Moment hierarchy for the spin-1/2 XY model on the hyperkagome lattice

Spins 1/2 with Pauli matrices X, Y, Z sit on the infinite hyperkagome lattice (corner-sharing triangles in three dimensions). Its 3D cell has six sites (A1 to A6), and A4(0,1,0) is A4 shifted by (0,1,0) cells. Each cell's twelve bonds are equivalent, with J = 1: A1–A2, A1–A3, A1–A4, A1–A5, A2–A4(0,1,0), A2–A5, A2–A6(1,1,0), A3–A4, A3–A5(0,0,1), A3–A6, A4–A6(1,0,0), A5–A6(0,0,−1).
H = Σ J (XᵢXⱼ + YᵢYⱼ) counts each bond once. Bound the ground-state energy per site, e.

Bounds and proved ranges are rounded outwards (lower ends down, upper ends up). Gaps and percentages come from the printed numbers.

Let t be the mean of ⟨XX + YY⟩ over the bonds. Then e = 2t. Averaged over spin rotations about z, a bond has ⟨XX⟩ = ⟨YY⟩ = t/2. Squares give a first bound. Products are symmetrized, so that anticommuting strings cancel, and a string outside H is bounded by ±1.
Call A1 site 0 and A2, A3, A4, A5 sites 1 to 4, with T₁ = X₀X₁+X₀X₂+X₀X₃+X₀X₄+Y₀Y₁+Y₀Y₂+Y₀Y₃+Y₀Y₄. For V = 5.2 + T₁,
  0 ≤ V² = 27.04 + 10.4 T₁ + T₁².
On average T₁ = 4t and T₁² ≤ 32 + 4t, so 45.6 t ≥ −59.04.
Multiplying by 0.04386 gives e ≥ −2.5895 + R, with the remainder R = −0.00002 t (rounded away from zero). Since t ≤ 2, R ≥ −0.00004. So e ≥ −2.5896.

Any state bounds e from above. These repeat a unit along the given cell vectors, perhaps with commuting or disjoint gates on top, so that interval arithmetic can evaluate them on the infinite lattice.
optimized unit | repeated by | e ≤
six unentangled spins | (1,0,0) (0,1,0) (0,0,1) | −1 + 10⁻⁶
six spins with 12 commuting gates exp(−iθSᶻSᶻ), one a bond, in local axes | (1,0,0) (0,1,0) (0,0,1) | −1.0930
one 12-site cluster | (1,1,0) (1,0,1) (0,1,1) | −1.0875
one 12-site cluster joined by three 4-site gates | (1,1,0) (1,0,1) (0,1,1) | −1.1572

The matrix ⟨P†Q⟩ over any list of operators is positive semidefinite in every state. A ground state averaged over symmetries keeps its energy, so entries can be equated under translations and 24 point operations, and many vanish or coincide by spin symmetries and time reversal. Optimizing over the remaining entries, or moments, is a semidefinite program, whose dual certificate is verified in interval arithmetic. The list is centred on A1, with 1 included, and reach is the sum of an operator's sites' distances from the centre, in bonds. For example, with A1, A2, A3, A4 as sites 0 to 3, the matrix's real part includes
P \ Q | X₀ | X₁ | X₂ | iZ₀Y₂ | iZ₀Y₃
X₀ | 1 | (1/2)t | (1/2)t | (1/2)t | (1/2)t
X₁ | (1/2)t | 1 | ⟨X₁X₂⟩ | 0 | 0
X₂ | (1/2)t | ⟨X₁X₂⟩ | 1 | −⟨Z₀Z₂⟩ | 0
iZ₀Y₂ | (1/2)t | 0 | −⟨Z₀Z₂⟩ | 1 | (1/2)t
iZ₀Y₃ | (1/2)t | 0 | 0 | (1/2)t | 1

rung | operators added (how many) | moments | e ≥ | relative gap to −1.1572 | seconds
1 | X, Y, Z to reach 1 (15); H's own bond strings to reach 1 (8) | 6 | −1.5616 | 35% | <0.1
2 | X, Y, Z to reach 4 (183); H's own bond strings to reach 6 (84) | 294 | −1.3334 | 15% | 0.1
3 | other Pauli strings on bonds to reach 4 (126) | 489 | −1.3334 | 15% | 0.3
4 | products of spins two steps apart to reach 2 (108) | 817 | −1.3200 | 14% | 0.7
5 | three-spin products to reach 2 (162) | 1389 | −1.2869 | 11% | 2
6 | H's own bond strings to reach 7 (148); other Pauli strings on bonds to reach 6 (294); products of spins two steps apart to reach 4 (324); three-spin products to reach 5 (702) | 6891 | −1.2651 | 9.3% | 83
Three-spin products live on connected triples.

Starting from rung 5's −1.2869, each group of operators is either dropped or extended by one shell, and the extensions' gains were used to choose rung 6:
operators | e ≥ if dropped | next reach (how many) | moments | e ≥ if extended
X, Y, Z | −1.2898 | 5 (345) | 2207 | −1.2867
H's own bond strings | −1.2897 | 7 (148) | 1718 | −1.2859
other Pauli strings on bonds | −1.2971 | 5 (238) | 1873 | −1.2833
products of spins two steps apart | −1.2892 | 3 (180) | 1703 | −1.2825
three-spin products | −1.3200 | 3 (378) | 1716 | −1.2805
Dropping three-spin products costs most, 0.0331 or 26% of that rung's gap. Of the extensions that were run, that of three-spin products gains most, 0.0064 or 4.9% of that rung's gap.

Rung 6 raises the −2.5896 worked out above to −1.2651, with a separate certificate that isn't printed. So −1.2651 ≤ e ≤ −1.1572, which is 0.1572 to 0.2651 below the unentangled state's −1. Diagonalizing 12 sites with periods (1,1,0) (1,0,1) (0,1,1) gives an uncertified −1.2350. Minimizing and maximizing a mean under rung 5 and e ≤ −1.1572 bounds it too.
symmetry-averaged mean | rung 6, uncertified | proved range
XX on A1–A6 (2 steps) | 0.053 | −0.261 to 0.507
XX on A1–A2(0,−1,0) (2 steps) | 0.053 | −0.290 to 0.451
XX on A1–A2(0,0,1) (3 steps) | −0.027 | −0.376 to 0.423
XX on A1–A2(−1,−1,0) (3 steps) | −0.030 | −0.637 to 0.535
XX on A1–A1(1,0,0) (4 steps) | 0.020 | −0.711 to 0.702